Building the Kantorovich potential of five electrons on 9 sites of a square lattice

A finite lattice model has five electrons, at most one per site. The sites are A (3,0), B (0,1), C (1,1), D (2,1), E (1,2), F (2,2), G (3,2), H (4,2), J (3,3):

        A
  B C D
    E F G H
        J

The Coulomb pair energy 60/r is rounded to w = 60, 42, 30, 27, 21, 20, 19, 17, 15 at squared distances r² = 1, 2, 4, 5, 8, 9, 10, 13, 17. The mean occupations are ρ = A 0.6, B 0.8, C 0.6, D 0.6, E 0.8, F 0.8, G 0.2, H 0.4, J 0.2. A plan is a mixture of configurations (lists of occupied sites) with these means, and V is the least mean repulsion of any plan. No quantum state with these occupations has less.

The pair energies are
   B  C  D  E  F  G  H  J
A 19 27 42 21 27 30 27 20
B    60 30 42 27 19 15 17
C       60 60 42 27 19 21
D          42 60 42 27 27
E             60 30 20 27
F                60 30 42
G                   60 60
H                      42

Given any potential u on the sites, call a configuration's repulsion minus its sum of u its net energy. If c is the lowest of the 126 net energies, averaging gives V ≥ c + Σ u_i ρ_i. Start from the Hartree potential Σ_{j≠i} w_ij ρ_j, rounded: u = A 116, B 134, C 199, D 191, E 175, F 179, G 183, H 116, J 138. The lowest is CDEGJ, with c = 396 − 199 − 191 − 175 − 183 − 138 = −490, so V ≥ −490 + 804.6 = 314.6.

If every lowest configuration has at most k electrons in a set S, but ρ(S) > k, raising u on S by δ gains δ(ρ(S) − k), until a fuller configuration ties. Each step scans many sets for an S with a large gain. It lists the configurations that are lowest, then one that ties with them soonest and its present net energy.
1. S = BCEFH has ρ = 3.4 but gets 2 from CDEGJ. CDEGH has 3 there, at 387 − 199 − 191 − 175 − 183 − 116 = −477, so δ = 13. Now u = (116, 147, 212, 191, 188, 192, 183, 129, 138), c = −516, V ≥ 332.8.
2. S = ABCDEFH has ρ = 4.6 but gets at most 4 from CDEGH, CDEGJ. ACEFH has 5 there, at 333 − 116 − 212 − 188 − 192 − 129 = −504, so δ = 12. Now u = (128, 159, 224, 203, 200, 204, 183, 141, 138), c = −564, V ≥ 340.
3. S = ABCDEF has ρ = 4.2 but gets at most 4 from ACEFH, CDEGH. ABCEF has 5 there, at 385 − 128 − 159 − 224 − 200 − 204 = −530, so δ = 34. Now u = (162, 193, 258, 237, 234, 238, 183, 141, 138), c = −700, V ≥ 346.8.
4. S = DEJ has ρ = 1.6 but gets 1 from ABCEF, ACEFH. ABDEF has 2 there, at 370 − 162 − 193 − 237 − 234 − 238 = −694, so δ = 6. Now u = (162, 193, 258, 243, 240, 238, 183, 141, 144), c = −706, V ≥ 350.4.
5. S = FGJ has ρ = 1.2 but gets 1 from ABCEF, ABDEF, ACEFH. ACEFG has 2 there, at 384 − 162 − 258 − 240 − 238 − 183 = −697, so δ = 9. Now u = (162, 193, 258, 243, 240, 247, 192, 141, 153), c = −715, V ≥ 352.2.
6. S = BHJ has ρ = 1.4 but gets at most 1 from ABCEF, ABDEF, ACEFG, ACEFH. BCDFH has 2 there, at 370 − 193 − 258 − 243 − 247 − 141 = −712, so δ = 3. Now u = (162, 196, 258, 243, 240, 247, 192, 144, 156), c = −718, V ≥ 353.4.
7. S = GJ has ρ = 0.4 but gets none from ABCEF, ABDEF, ACEFH, BCDFH. ABCFG has 1 there, at 338 − 162 − 196 − 258 − 247 − 192 = −717, so δ = 1. Now u = (162, 196, 258, 243, 240, 247, 193, 144, 157), c = −718, V ≥ 353.8.
8. S = BEHJ has ρ = 2.2 but gets at most 2 from ABCEF, ABCFG, ABCFJ, ABDEF, ACEFH, BCDEG, BCDFH. BDEFH has 3 there, at 353 − 196 − 243 − 240 − 247 − 144 = −717, so δ = 1. Now u = (162, 197, 258, 243, 241, 247, 193, 145, 158), c = −720, V ≥ 354.

The lowest configurations can now be mixed into ρ, and such a plan attains the bound:
probability | configuration | repulsion | sum of u
0.2 | ABCFJ | 19 + 27 + 27 + 20 + 60 + 27 + 17 + 42 + 21 + 42 = 302 | 1022
0.2 | ABDEF | 19 + 42 + 21 + 27 + 30 + 42 + 27 + 42 + 60 + 60 = 370 | 1090
0.2 | ACEFH | 27 + 21 + 27 + 27 + 60 + 42 + 19 + 60 + 20 + 30 = 333 | 1053
0.2 | BCDEG | 60 + 30 + 42 + 19 + 60 + 60 + 27 + 42 + 42 + 30 = 412 | 1132
0.2 | BDEFH | 30 + 42 + 27 + 15 + 42 + 60 + 27 + 60 + 20 + 30 = 353 | 1073
Hence V = 0.2·302 + 0.2·370 + 0.2·333 + 0.2·412 + 0.2·353 = 354, which is 48.4 below the mean field, Σ_{i<j} w_ij ρ_i ρ_j = 402.4. Relative to that 48.4, the gap was 81% initially, 29% after step 2, 7.4% after step 4, 1.2% after step 6 and 0.41% after step 7.